17 strictly correlated electrons in a dome-shaped cloud with a power-law core

In continuous three-dimensional space, 17 electrons have a density ρ that is the sum of a part ∝ (1 + r²/4)⁻⁴, holding 2, and a part ∝ (1 − r²/36)² for r < 6, holding 15. Pairs at distance d repel with w = 1/√(d² + 1). V is the least mean repulsion of any plan, a joint distribution of the 17 positions with density ρ.

Bounds on V are rounded outwards (lower ones down, upper ones up), and percentages come from the printed numbers unless stated otherwise.

A first bound uses only ∫r²ρ = 2·4 + 15·12 = 188. As Σ_{i<j} d² = 17Σ|r_i|² − |Σr_i|², the mean d² of the 136 pairs is at most (1/8)·188 = 23.5, and since w is falling and convex in d², V is at least 136 times w at that d²: V ≥ 27.4.

Upper bounds. The mean number N(r) within r is 1, 2, … at r = 1.10, 1.51, 1.84, 2.13, 2.38, 2.62, 2.84, 3.05, 3.25, 3.45, 3.65, 3.86, 4.08, 4.31, 4.58, 4.93. Cut ρ into 1700 thin shells of equal weight, deal them into 100 equally likely configurations, optimize each one's angles and rotate it at random. Placing electrons at N(r) = t, 1 + t, 2 + t, … for 0 < t < 1 gives V ≤ 32.272, the zigzag t, 2 − t, 2 + t, 4 − t, 4 + t, … gives 32.250, and annealing the deal gives 32.243 (10 s).

Lower bounds. Suppose w ≥ g = u(r) + u(r′) + Σ_{l≤L} K_l(r, r′) P_l(cos θ) at all radii and mutual angles θ, where each kernel K_l is positive semidefinite. Summed over all pairs and self-pairs, its term is a sum of squared multipole moments, which average at least those of ρ (zero for l > 0). So V ≥ 16∫ρu + ½∬ρρK₀ − ½Σ∫ρK_l(r, r). A semidefinite program finds g in 20 radial splines, and interval arithmetic checks it everywhere, lowering it slightly where needed. Gaps to the best plan are relative to its repulsion:
L | unknowns | V ≥ | gap | time | g at r = r′ = 3.1
0 | 210 | 23.503 | 27% | 6 s | 0.159
1 | 420 | 30.270 | 6.1% | 11 s | 0.222 + 0.093 cos θ
2 | 630 | 31.588 | 2.0% | 11 s | 0.241 + 0.122 cos θ + 0.041 P₂
3 | 840 | 32.114 | 0.40% | 13 s | 0.253 + 0.145 cos θ + 0.068 P₂ + 0.025 P₃
4 | 1050 | 32.206 | 0.11% | 22 s | 0.258 + 0.154 cos θ + 0.080 P₂ + 0.034 P₃ + 0.009 P₄
6 | 1470 | 32.211 | 0.099% | 36 s | 0.259 + 0.158 cos θ + 0.085 P₂ + 0.039 P₃ + 0.013 P₄ + 0.002 P₅
8 | 1890 | no gain | 0.099% | 48 s | 0.259 + 0.157 cos θ + 0.084 P₂ + 0.038 P₃ + 0.012 P₄ + 0.002 P₅
Terms of g under 0.0005 in size are left out.

So 32.211 ≤ V ≤ 32.243. What follows is uncertified. In the best plan, multipole fluctuations account for 4% of the unrounded gap (l = 1), 4% (l = 2), 11% (l = 3) and 3% (l = 5). The rest is any other l, w − g on the plan's pairs, and discretization.

The bound's derivative approximates the Kantorovich potential v = δV/δρ; a trap −v would balance the repulsion. The last three columns are averages over the best plan, for an electron at r and for the count within r:
r | N(r) | ρ | v − v(5.4) | outward force | distance to nearest neighbour | count's variance
0.59 | 0.20 | 0.22 | 2.61 | 0.26 | 1.9 | 0.2
0.89 | 0.60 | 0.17 | 2.52 | 0.38 | 2.0 | 0.2
1.6 | 2.26 | 0.091 | 2.18 | 0.55 | 2.1 | 0.4
2.2 | 4.28 | 0.063 | 1.82 | 0.63 | 2.3 | 0.2
2.6 | 5.92 | 0.052 | 1.57 | 0.65 | 2.4 | 1.1
3 | 7.77 | 0.043 | 1.30 | 0.65 | 2.7 | 0.9
3.3 | 9.25 | 0.036 | 1.11 | 0.63 | 2.8 | 0.4
3.7 | 11.23 | 0.028 | 0.867 | 0.60 | 2.9 | 1.0
4.1 | 13.10 | 0.021 | 0.635 | 0.56 | 3.0 | 0.7
4.5 | 14.71 | 0.014 | 0.422 | 0.51 | 3.2 | 0.8
5.1 | 16.35 | 0.0056 | 0.130 | 0.45 | 3.5 | 0.2
5.4 | 16.77 | 0.0027 | 0 | 0.42 | 3.6 | 0.2

How closely the rounded series for g follow w at r = r′ = 3.1 (rounded and not yet lowered, they can slightly exceed it):
θ | w | L = 1 | L = 4 | L = 6
15° | 0.777 | 0.312 | 0.512 | 0.529
30° | 0.529 | 0.303 | 0.453 | 0.461
45° | 0.388 | 0.288 | 0.377 | 0.379
60° | 0.307 | 0.269 | 0.308 | 0.307
75° | 0.256 | 0.246 | 0.255 | 0.255
90° | 0.222 | 0.222 | 0.221 | 0.221
105° | 0.199 | 0.198 | 0.199 | 0.199
120° | 0.183 | 0.176 | 0.183 | 0.183
150° | 0.165 | 0.141 | 0.164 | 0.163
180° | 0.159 | 0.129 | 0.159 | 0.158

Each program's dual is a relaxed pair distribution. In any plan 17 + 2⟨Σ_{i<j} P_l(cos θ)⟩ is a mean square, but these distributions need to keep it nonnegative only for l ≤ L:
l | L = 1 | L = 4 | L = 6 | plan
1 | 0.3 | 0.1 | 0.1 | 0.1
2 | −115 | 0.4 | 0.3 | 0.4
3 | 41 | 4 | 4 | 5
4 | 110 | 4 | 5 | 3
5 | −11 | −12 | 0.8 | 1.9
6 | −53 | 76 | 61 | 58